Is HAgCl⁻ linear or bent?

Let ρ be the departure of the H–Ag–Cl angle of HAgCl⁻ from 180°, in radians, and model the bend as motion in a whole plane with radius ρ. In cm⁻¹,

H = −6.31∇² + V, V = 6768ρ² − 1630ρ⁴ + 358ρ⁶.

V was fitted to CCSD(T)/def2-TZVPPD energies along a relaxed scan to ρ = 0.8 (rms error 0.7 cm⁻¹), and K = 6.31 comes from the mass-weighted length of that path's inner part; the rounded numbers define H. Its levels E(n, ℓ) have n radial nodes and angular momentum ℓ. Bound γ = 1 − 4[E(0,1) − E(0,0)]/[E(1,0) − E(0,0)], which is −1 for a harmonic linear molecule and +1 for a rigidly bent one. All claims are about this model, not about experiment.

Bounds, including derived ones, are rounded outwards (lower ones down, upper ones up). Slacks come from the printed numbers.

V is lowest at 180°, with harmonic quantum 2√(6.31·6768) = 413.3. Put t = ρ². The uncertainty relation in sector ℓ is ⟨−∇²⟩⟨t⟩ ≥ (ℓ + 1)², so a line under V(t) gives a bound. V exceeds its tangent at t = b by (−1630 + 716b + 358t)(t − b)², which is nonnegative only for b ≥ 2.27. For ℓ = 0, b = 2.2766 gives −0.24 + 2√(6.31·4912.7267), so E(0,0) ≥ 351. For ℓ = 1, b = 2.2766 gives −0.24 + 4√(6.31·4912.7267), so E(0,1) ≥ 704. For ℓ = 2, b = 2.277 gives −1.72 + 6√(6.31·4913.3789), so E(0,2) ≥ 1054.

From above, the radial function ρ^p exp(−kt) has ⟨tʲ⟩ = (p + 1)…(p + j)/(2k)ʲ and kinetic energy 2Kk(1 + ℓ²/p), or 2Kk at ℓ = 0. For ℓ = 0, p = 0 and k = 16.1 give kinetic energy 203.18200 and ⟨V⟩ = 210.18634 − 3.14417 + 0.06434, so E(0,0) ≤ 410.2886. For ℓ = 1, p = 1 and k = 16 give kinetic energy 403.8400 and ⟨V⟩ = 423.0000 − 9.5508 + 0.2622, so E(0,1) ≤ 817.552. For ℓ = 2, p = 2 and k = 15.9 give kinetic energy 601.9740 and ⟨V⟩ = 638.4906 − 19.3426 + 0.6680, so E(0,2) ≤ 1221.790.

Barta's bound, the least local energy Hψ/ψ of a nodeless radial function, can follow the shape of V. The function exp(−6.3054t)(1 + 0.199t)^(−50) has local energy

(410.286 + 161.973t + 40.3328t² − 62.4598t³ + 77.9344t⁴ + 14.1772t⁵)/(1 + 0.199t)²,

which dips to 410.2669 at t = 0.031. The table gives its minimum, checked by Sturm's theorem, and each bound's slack, which is its distance to the opposite bound in the last row of the final table, relative to the zero-point energy 410.3.

ℓ | Barta's function | bound | slack | slack of the tangent | slack from above
0 | exp(−6.3054t)(1 + 0.199t)^(−50) | 410.266 | 0.0039% | 14% | 0.0016%
1 | ρ exp(−5.5236t)(1 + 0.184t)^(−58) | 817.523 | 0.0029% | 28% | 0.0042%
2 | ρ² exp(−6.5459t)(1 + 0.204t)^(−47) | 1221.658 | 0.024% | 41% | 0.0078%

E(1,0) has a node, so Barta's bound does not reach it. Write V = −2210.328 + 5795.46ρ² + (303.2 + 358ρ²)(ρ² − 2.7)², and replace the square of R = ρ² − 2.7 by RPR ≤ R², where P projects on N states of the oscillator in front (and likewise for ρR, with ρ times those states), as Bazley and Fox do. That lowers every level and leaves a finite matrix. With Ritz values from above, in N + 2 states:

N | E(0,0) | E(0,1) | E(0,2) | E(1,0) | γ | time
1 | [−987, 411] | [−610, 818] | [−232, 1222] | [−298, 1219] | no bound | 10 ms
2 | [−160, 411] | [214, 818] | [588, 1222] | [410, 1219] | no bound | 10 ms
3 | [410.2800, 410.2821] | [817.5275, 817.5349] | [1221.741, 1221.758] | [657, 1219] | [−5.7, −1.0] | 10 ms
4 | [410.28207, 410.28209] | [817.53483, 817.53487] | [1221.7578, 1221.7580] | [1218.743, 1218.762] | [−1.01496, −1.01490] | 10 ms
5 | [410.28208, 410.28209] | [817.53486, 817.53487] | [1221.7579, 1221.7580] | [1218.7618, 1218.7620] | [−1.01491, −1.01490] | 10 ms

So in this model HAgCl⁻ is close to the linear limit. E(1,0) − E(0,2), which is zero for an oscillator, lies in [−2.9962, −2.9959].

Gaps and ratios use the printed bounds unless stated. Intermediate decimals and uncertified values are each rounded from full precision. The verdict uses the row N = 5.